The saturation field of a Heisenberg magnet on an infinite decorated chain of three sites per cell

Site i has spin sᵢ and spin vector Sᵢ (ħ = 1). H is the sum of h over all shifts of the site numbers by multiples of 3. When −BΣᵢ Sᵢᶻ is added, the fully polarized state is a ground state exactly when B ≥ B*. Enclose B* for
  (a) h = S₁·S₂ + S₁·S₃ + S₁·S₄ + S₂·S₅ + S₃·S₄, with all spins 3/2
  (b) h = 2S₁·S₂ + 3S₁·S₃ + 2S₁·S₄ + S₂·S₅ + 2S₃·S₄, with spin 1/2 on sites 1 and 3; 1 on site 2
  (c) h = 3S₁·S₂ + S₁·S₃ + 2S₁·S₄ + 2S₂·S₅ + S₃·S₄, with all spins 1/2
  (d) h = S₁·S₂ + S₁·S₃ + S₁·S₄ + S₂·S₅ + S₃·S₄, with spin 2 on sites 1 and 3; 1 on site 2

Bounds are rounded outwards (lower ones down, upper ones up). Percentages come from the rounded numbers as printed.

(a) Put nᵢ = sᵢ − Sᵢᶻ ≥ 0 and let J be the couplings. Counted from the polarized state, the energy is Σ Jnᵢnⱼ + Σ (B − Σⱼ Jsⱼ)nᵢ plus the transverse exchange. With |A|² = A†A, that exchange is the cross part of W/2, where
  W = (2/7)|S₁⁺ + 2S₂⁺|² + (1/7)|S₁⁺ + 3S₂⁺|² + |S₂⁺ + S₅⁺|² + |S₁⁺ + S₃⁺ + S₄⁺|² + translates.
The rest of W is Σ κᵢSᵢ⁻Sᵢ⁺, and Sᵢ⁻Sᵢ⁺ = nᵢ(2sᵢ + 1 − nᵢ) ≤ 2sᵢnᵢ. Both W and Σ Jnᵢnⱼ are nonnegative and can be dropped. So no number of flips lowers the energy once B ≥ Σⱼ Jsⱼ + κᵢsᵢ at every site:
site | Σⱼ Jsⱼ | κᵢ | field
1 | 15/2 | 2/7 + 1/7 + 1 + 1 = 17/7 | 78/7
2 | 9/2 | 8/7 + 9/7 + 1 + 1 = 31/7 | 78/7
3 | 3 | 1 | 9/2
So B* ≤ 78/7.

One magnon, made by Σ uᵢSᵢ⁻, lowers the energy if B < Σ Jsᵢsⱼ(uᵢ − uⱼ)²/Σ sᵢuᵢ². With u = (5, −2, 0), changing sign from cell to cell,
  B* ≥ [(9/4)·7² + (9/2)·5² + (9/4)·10² + (9/4)·4²]/[(3/2)·5² + (3/2)·2²] = 645/58 ≥ 11.1206.

Hence 11.1206 ≤ B* ≤ 11.1429, a gap of 0.20% of the lower bound.

(b) Now
  W = (49/52)|S₁⁺ + 2S₂⁺|² + (1/26)|S₁⁺ + 3S₂⁺|² + (1/4)|S₁⁺ + 4S₃⁺|² + |S₂⁺ + S₅⁺|² + 2|S₁⁺ + S₃⁺ + S₄⁺|² + translates.
It is enough that B reach these fields:
site | Σⱼ Jsⱼ | κᵢ | field
1 | 13/2 | 49/52 + 1/26 + 1/4 + 2 + 2 = 68/13 | 237/26
2 | 3 | 49/13 + 9/26 + 1 + 1 = 159/26 | 237/26
3 | 5/2 | 4 + 2 = 6 | 11/2
So B* ≤ 237/26.

With u = (8, −2, −1), changing sign from cell to cell,
  B* ≥ [10² + (3/4)·9² + (1/2)·16² + 4² + (1/2)·7²]/[(1/2)·8² + 2² + (1/2)·1²] = 1317/146 ≥ 9.0205.

Hence 9.0205 ≤ B* ≤ 9.1154, a gap of 1.1% of the lower bound.

(c) Now
  W = (1/6)|2S₁⁺ + 3S₂⁺|² + (1/6)|3S₁⁺ + 4S₂⁺|² + |S₁⁺ + S₄⁺|² + 2|S₂⁺ + S₅⁺|² + |S₁⁺ + S₃⁺ + S₄⁺|² + translates.
It is enough that B reach these fields:
site | Σⱼ Jsⱼ | κᵢ | field
1 | 9/2 | 2/3 + 3/2 + 1 + 1 + 1 + 1 = 37/6 | 91/12
2 | 7/2 | 3/2 + 8/3 + 2 + 2 = 49/6 | 91/12
3 | 1 | 1 | 3/2
So B* ≤ 91/12.

With u = (3, −2, 0), changing sign from cell to cell,
  B* ≥ [(3/4)·5² + (1/2)·3² + (1/2)·6² + (1/2)·4²]/[(1/2)·3² + (1/2)·2²] = 197/26 ≥ 7.5769.

Hence 7.5769 ≤ B* ≤ 7.5834, a gap of 0.086% of the lower bound.

(d) Now
  W = (1/4)|S₁⁺ + 4S₂⁺|² + |S₂⁺ + S₅⁺|² + |S₁⁺ + S₃⁺ + S₄⁺|² + translates.
It is enough that B reach these fields:
site | Σⱼ Jsⱼ | κᵢ | field
1 | 9 | 1/4 + 1 + 1 = 9/4 | 27/2
2 | 4 | 4 + 1 + 1 = 6 | 10
3 | 4 | 1 | 6
So B* ≤ 27/2.

With u = (4, −1, 0), changing sign from cell to cell,
  B* ≥ [2·5² + 8·4² + 4·8² + 2²]/[2·4² + 1²] = 146/11 ≥ 13.2727.

Hence 13.2727 ≤ B* ≤ 13.5, a gap of 1.7% of the lower bound.